Cutting planes from counting electrons and coupling spins: 5 electrons in 6 orbitals of H₂B···CH₃···H with C 2.80 Å from B and 1.17 Å from H8

The reacting complex H₂B···CH₃···H, with C 2.80 Å from B and 1.17 Å from H8, in a straight line. Bond lengths in Å: B–H6 1.16. We keep 5 electrons in 6 localized ROHF/def2-SVP orbitals of the doublet, and freeze the other 12. Filled in the mean field: 1 = σ(C–H8), 2 = σ(B–H6). Half filled: 3 = sp(B). Empty: 4 = p(B), 5 = σ*(C–H8), 6 = σ*(B–H6).

H = Σ h_pq E_pq + ½ Σ (pq|rs)(E_pq E_rs − δ_qr E_ps), where E_pq = a_p†a_q + b_p†b_q, and a and b annihilate up and down electrons. Our bounds are for this finite model, defined by these rounded integrals, with h_pq = h_qp, (pq|rs) = (qp|rs) = (rs|pq) and all others zero. Repulsion integrals under 3 were replaced by their mean field. All energies are in millihartree.
h11 = −1691, h22 = −1860, h33 = −1434, h44 = −1363, h55 = −957, h66 = −1032, h12 = 9, h13 = 21, h15 = −60, h23 = −29, h25 = −6, h26 = −33, h35 = −3, h36 = −50, h56 = −9
(11|11) = 650, (11|22) = 133, (11|33) = 183, (11|44) = 148, (11|55) = 603, (11|66) = 136, (22|22) = 638, (22|33) = 379, (22|44) = 411, (22|55) = 141, (22|66) = 582, (33|33) = 512, (33|44) = 430, (33|55) = 196, (33|66) = 398, (44|44) = 482, (44|55) = 157, (44|66) = 420, (55|55) = 611, (55|66) = 145, (66|66) = 580
(13|13) = 7, (15|15) = 152, (23|23) = 30, (24|24) = 37, (26|26) = 128, (34|34) = 41, (35|35) = 8, (36|36) = 32, (46|46) = 29
(11|13) = 40, (11|15) = −5, (11|23) = 11, (11|26) = 10, (11|35) = −31, (11|36) = −3, (22|13) = −17, (22|15) = 17, (22|23) = −29, (22|26) = −45, (22|35) = 28, (22|36) = 41, (33|12) = −3, (33|13) = −27, (33|15) = 28, (33|23) = 34, (33|25) = 6, (33|26) = 64, (33|35) = 35, (33|36) = −8, (44|13) = −21, (44|15) = 20, (44|23) = 13, (44|25) = 4, (44|26) = 71, (44|35) = 32, (44|36) = −6, (55|13) = 34, (55|15) = 4, (55|23) = 13, (55|26) = 11, (55|35) = −29, (55|36) = −3, (66|13) = −18, (66|15) = 18, (66|23) = −26, (66|26) = −44, (66|35) = 30, (66|36) = 27
(13|15) = −13, (13|23) = −3, (13|26) = −4, (13|35) = −6, (14|34) = −3, (15|23) = 3, (15|35) = 16, (23|25) = 3, (23|26) = 27, (23|36) = 9, (24|34) = 19, (24|45) = 3, (24|46) = 29, (26|35) = 7, (26|36) = −24, (34|45) = 5, (34|46) = 13, (36|56) = 4

How far can a lower bound on the energy E of the lowest doublet be raised by linear inequalities that can be derived by hand, with no new matrix conditions? The variational 2-RDM (two-electron reduced density matrix) lower bound, or bootstrap, is a semidefinite program. Its unknowns are the one- and two-body moments (expectation values), and it minimizes ⟨H⟩ under conditions that the true state meets. The moments that it finds, the minimizer, need not be those of any state. They can be taken real, and averaged over spin rotations and the changes of orbitals' signs that leave H unchanged. For an open shell, averaging over rotations makes the program smaller but the bound weaker. We start with the sum rules ⟨N⟩ = 5, ⟨E_pq N⟩ = 5⟨E_pq⟩ and ⟨S²⟩ = ¾, and with ⟨O†O⟩ ≥ 0 for every O that removes two electrons (the P condition), adds two (Q) or moves one (G). At each step we try several further conditions, and keep the cheapest that gains at least three quarters as much as the best.

For orbital 1, say, α1 = a1†a1, β1 = b1†b1, α1′ = 1 − α1, n1 = E11, m1 = 2 − n1, q1 = n1 − 1, S1 is its spin, and z1, s1 and d1 project on zero, single and double occupation. A configuration lists the number of electrons in each orbital. The upper bound comes from a truncated configuration-interaction (CI) trial state, here CISD (up to two electrons moved from 221000), at −5658.135. Its main configurations, with their weights rounded down, are 221000 97.9%, 021020 1.0%, 201002 0.57%, 210200 0.17%, 201200 0.11%, 202001 0.05%. We build several such states with the help of full CI, which is affordable here, and pick one with a small error. Full CI also guides the search, by showing how much is left to gain. Numbers are computed in floating point unless they are called proved. Proved bounds are rounded outwards. Unproved energies and gains can be off by 1 in their last digit, as we round them so that they add up. Working uses the printed numbers, an expectation value given without working uses the unrounded moments, and a 0 may be a small number rounded.

Step 1. P, Q and G give −5660.671, which leaves a gap of 2.536. We show a few of the moments, rounded, in units of 10⁻⁴. We mostly pick ones that differ a lot from the trial state's, or that a test below depends on.
moment | meaning | trial state | minimizer
q3 | excess electrons in sp(B) | −15 | −89
m1n4 | holes in σ(C–H8) times electrons in p(B) | 0 | 135
m2n4 | holes in σ(B–H6) times electrons in p(B) | 80 | 196
m2n6 | holes in σ(B–H6) times electrons in σ*(B–H6) | 251 | 311
S3·S6 | spin correlation of sp(B) and σ*(B–H6) | −1 | 10
S4·S6 | spin correlation of p(B) and σ*(B–H6) | 0 | 4
E62² | a pair from σ(B–H6) to σ*(B–H6) | −1502 | −1593
Against the trial state, the minimizer changes the terms of H that move no electrons by +3.60. Among the others, it saves most on moving a pair from σ(B–H6) to σ*(B–H6) (−1.16), then a pair from σ(B–H6) to p(B) (−1.14), then two electrons from σ(B–H6) and sp(B) to p(B) (−0.75).

To find the numbered tests, we scan thousands of simple inequalities at the minimizer, and pick a few that it breaks, favouring short ones with a large estimated gain. For contrast, we sometimes add one that it meets.

(1) While σ*(B–H6) holds one electron, the other orbitals have spin 0 or 1, to make ½ in all. Then S6·S = ½(S² + S6² − (S − S6)²) is ¾ or −¼. So S6·S ≤ ¾ s6.
⟨S6·S⟩ = ⟨¾ s6 + S1·S6 + S2·S6 + S3·S6 + S4·S6 + S5·S6⟩ = ¾(7) + 1 + (−1) + 10 + 4 + 1 = 20.25
⟨¾ s6 − S6·S⟩ = ¾(7) − 20.25 = −15, which is impossible. The trial state gives 0.8.

(2) X = β4 + α6 − α2′ takes integer values, so X(X − 1) ≥ 0.
⟨½X(X − 1)⟩ = ⟨α2′ − α2′β4 − α2′α6 + β4α6⟩ = 101 − 49 − 78 + 16 = −10, which is impossible. The trial state gives 3.9. Mixing in 10/13.9 ≈ 72% of the trial state would repair it, so alone it can close at most that much of the gap.

(3) The spin of sp(B) can couple to σ*(B–H6) only while that holds one electron, and S3·S6 is −¾ in a singlet and ¼ in a triplet. So S3·S6 ≤ ¼ s6.
⟨¼ s6 − S3·S6⟩ = ¼(7) − 10 = −8.25, which is impossible. The trial state gives 3.2. So alone it can close at most 8.25/11.45 ≈ 72% of the gap.

A condition's cost is its number of Lagrange multipliers: one for an equation or inequality, and r(r + 1)/2 for each spin block with r rows, which makes 2034 for P, Q and G. Its gain is the rise in the bound when we add it and solve again.
condition | cost | gain
(1) alone | 1 | 0.034
(2) alone | 1 | 0.208
(3) alone | 1 | 0.019
(1) for every choice of orbitals | 6 | 0.328
(3) for every choice of orbitals | 30 | 0.076
(2) for every choice of orbitals | 60 | 0.273
We keep (1) for every choice of orbitals, and the gap falls to 2.208.

Step 2. The unit is now 10⁻⁵.
moment | meaning | trial state | minimizer
m1m2 | holes in σ(C–H8) times holes in σ(B–H6) | 2 | 1572
m1n4 | holes in σ(C–H8) times electrons in p(B) | 2 | 1603
m1n5 | holes in σ(C–H8) times electrons in σ*(C–H8) | 4102 | 4324
m2n4 | holes in σ(B–H6) times electrons in p(B) | 803 | 1658
E42² | a pair from σ(B–H6) to p(B) | −6664 | −9331

(4) X = m1 − n5, or 2 less the electrons in σ(C–H8) and σ*(C–H8), takes integer values, so X² ≥ X.
⟨X⟩ = ⟨m1 − n5⟩ = 2270 − 2177 = 93
⟨X²⟩ = ⟨m1 + n5 + 2 z1 + 2 d5 − 2 m1n5⟩ = 2270 + 2177 + 2(1067) + 2(1060) − 2(4324) = 53
⟨½X(X − 1)⟩ = ½(53) − ½(93) = −20, which is impossible. The trial state gives 21.5. So alone it can close at most 20/41.5 ≈ 48% of the gap.

(5) X = α4 + β6 − α2′ takes integer values, so X(X − 1) ≥ 0.
⟨½X(X − 1)⟩ = ⟨α2′ − α2′α4 − α2′β6 + α4β6⟩ = 1001 − 419 − 759 + 123 = −54, which is impossible. The trial state gives 37. So alone it can close at most 54/91 ≈ 59% of the gap.

A triangle inequality says that the probabilities of an occupation pattern on three spin orbitals and of its opposite have a nonnegative sum.
condition | cost | gain
(4) alone | 1 | 0.017
(5) alone | 1 | 0.029
(2) alone | 1 | 0.042
(4) for every choice of orbitals | 15 | 0.017
(5) for every choice of orbitals | 60 | 0.062
(2) for every choice of orbitals | 60 | 0.062
all triangle inequalities | 440 | 0.089
We keep all triangle inequalities, and the gap falls to 2.119.

Step 3.
moment | meaning | trial state | minimizer
m1m2 | holes in σ(C–H8) times holes in σ(B–H6) | 2 | 1728
m2n5 | holes in σ(B–H6) times electrons in σ*(C–H8) | 4 | 1663
S2·S5 | spin correlation of σ(B–H6) and σ*(C–H8) | 0 | 33
S3·S6 | spin correlation of sp(B) and σ*(B–H6) | −11 | 41
E42² | a pair from σ(B–H6) to p(B) | −6664 | −9199

(6) Let F be the part of H on σ(B–H6), sp(B) and σ*(B–H6), with the mean field of electrons outside (2 in orbital 1), which makes h22 = −1594, h33 = −1075, h66 = −760, h23 = −7, h26 = −13 and h36 = −56.
Diagonalizing it for each number of electrons and spin that can occur there, and rounding down to eighths, shows that F is at least: (0, 0) 0, (1, ½) −1594.375, (2, 0) −2576.75, (2, 1) −2326.375, (3, ½) −2908.375, (3, 3/2) −2260, (4, 0) −2750, (4, 1) −2260.5, (5, ½) −1692.875, (6, 0) −72.
With X = n2 + n3 + n6 − 3 and T = S2 + S3 + S6, it follows that F ≥ L = −2948.875 − 87 X + 285 X² + 54 T². This is a subsystem constraint.
As plain numbers, the minimizer has ⟨F⟩ = −2902.301, ⟨X⟩ = −0.00974, ⟨X²⟩ = 0.01802 and ⟨T²⟩ = 0.74797, so ⟨F − L⟩ = −2902.301 + 2948.875 + 87(−0.00974) − 285(0.01802) − 54(0.74797) ≈ 0.201, so it holds. The trial state gives 0.86.

(7) Let T = S2 + S3, the spin of σ(B–H6) and sp(B), and R = S − T. They must couple to spin ½, so T·S = ½(S² + T² − R²) is 0 if T² = 0, and otherwise has these ranges: T² = ¾, −¼ to ¾; T² = 2, −½ to 1. So T² − T·S ≥ 0.
⟨T·R⟩ = ⟨S1·S2 + S2·S4 + S2·S5 + S2·S6 + S1·S3 + S3·S4 + S3·S5 + S3·S6⟩ = 37 + (−5) + 33 + (−5) + 17 + 26 + (−24) + 41 = 120
With T·S = T² + T·R, ⟨T² − T·S⟩ = ⟨−T·R⟩ = −120, which is impossible. The trial state gives 24. So alone it can close at most 120/144 ≈ 83% of the gap.

(8) The spin of σ(B–H6) can couple to σ*(C–H8) only while that holds one electron. So S2·S5 ≤ ¼ s5.
⟨¼ s5 − S2·S5⟩ = ¼(44) − 33 = −22, which is impossible. The trial state gives 9.5. So alone it can close at most 22/31.5 ≈ 70% of the gap.

condition | cost | gain
(7) alone | 1 | 0.021
(8) alone | 1 | 0.002
(7) and (8) | 2 | 0.021
(7) for every choice of orbitals | 15 | 0.034
(8) for every choice of orbitals | 30 | 0.011
(2) for every choice of orbitals | 60 | 0.000
(5) for every choice of orbitals | 60 | 0.000
The last addition has cut the gain of (2) for every choice of orbitals from 0.062 to 0.000. We keep (7) for every choice of orbitals, and the gap falls to 2.085.

In one more step we solve with 4 conditions, but the one that we would keep narrows the gap by under 1%. We stop without it.

Erdahl's T1 condition is ⟨O†O + OO†⟩ ≥ 0 for any sum O of products of three annihilators. The three-body terms cancel. T2 is like T1, but for products of a creator followed by two annihilators. T2′ extends T2 by letting each of its two squares add its own single annihilators, on any of the same orbitals, to O.
These three additions cost 461, and close 18% of the gap. Leaving out each addition in turn would lose 0.001, 0.059 and 0.034. For comparison, P, Q and G would leave 1.105 with all of T1 at a cost of 2695, or 0.386 with all of T2′ at a cost of 30201. On top of all of T2′, our inequalities would still gain 0.002, so it doesn't imply them all.

For the member of the multiplet with Sz = S, which S₊ annihilates, instead of the average over rotations, P, Q and G alone would cost 5772 and leave an energy gap of 0.710.

For the conditions that we kept, the Lagrange multipliers write H as a constant plus terms with nonnegative expectation values (a sum-of-squares certificate, too long to print). Rounding them and the trial state, checking in exact arithmetic and rounding the result outwards proves −5660.221 ≤ E ≤ −5658.134.
Evaluating the certificate in the trial state shows where the remaining gap is, rounded so as to add up: 0.506 in P, 0.158 in Q, 1.228 in G, 0.003 in (1) for every choice of orbitals, 0.151 in all triangle inequalities and 0.039 in (7) for every choice of orbitals. Full CI gives −5658.505, so 0.370 of the gap is the trial state's own error.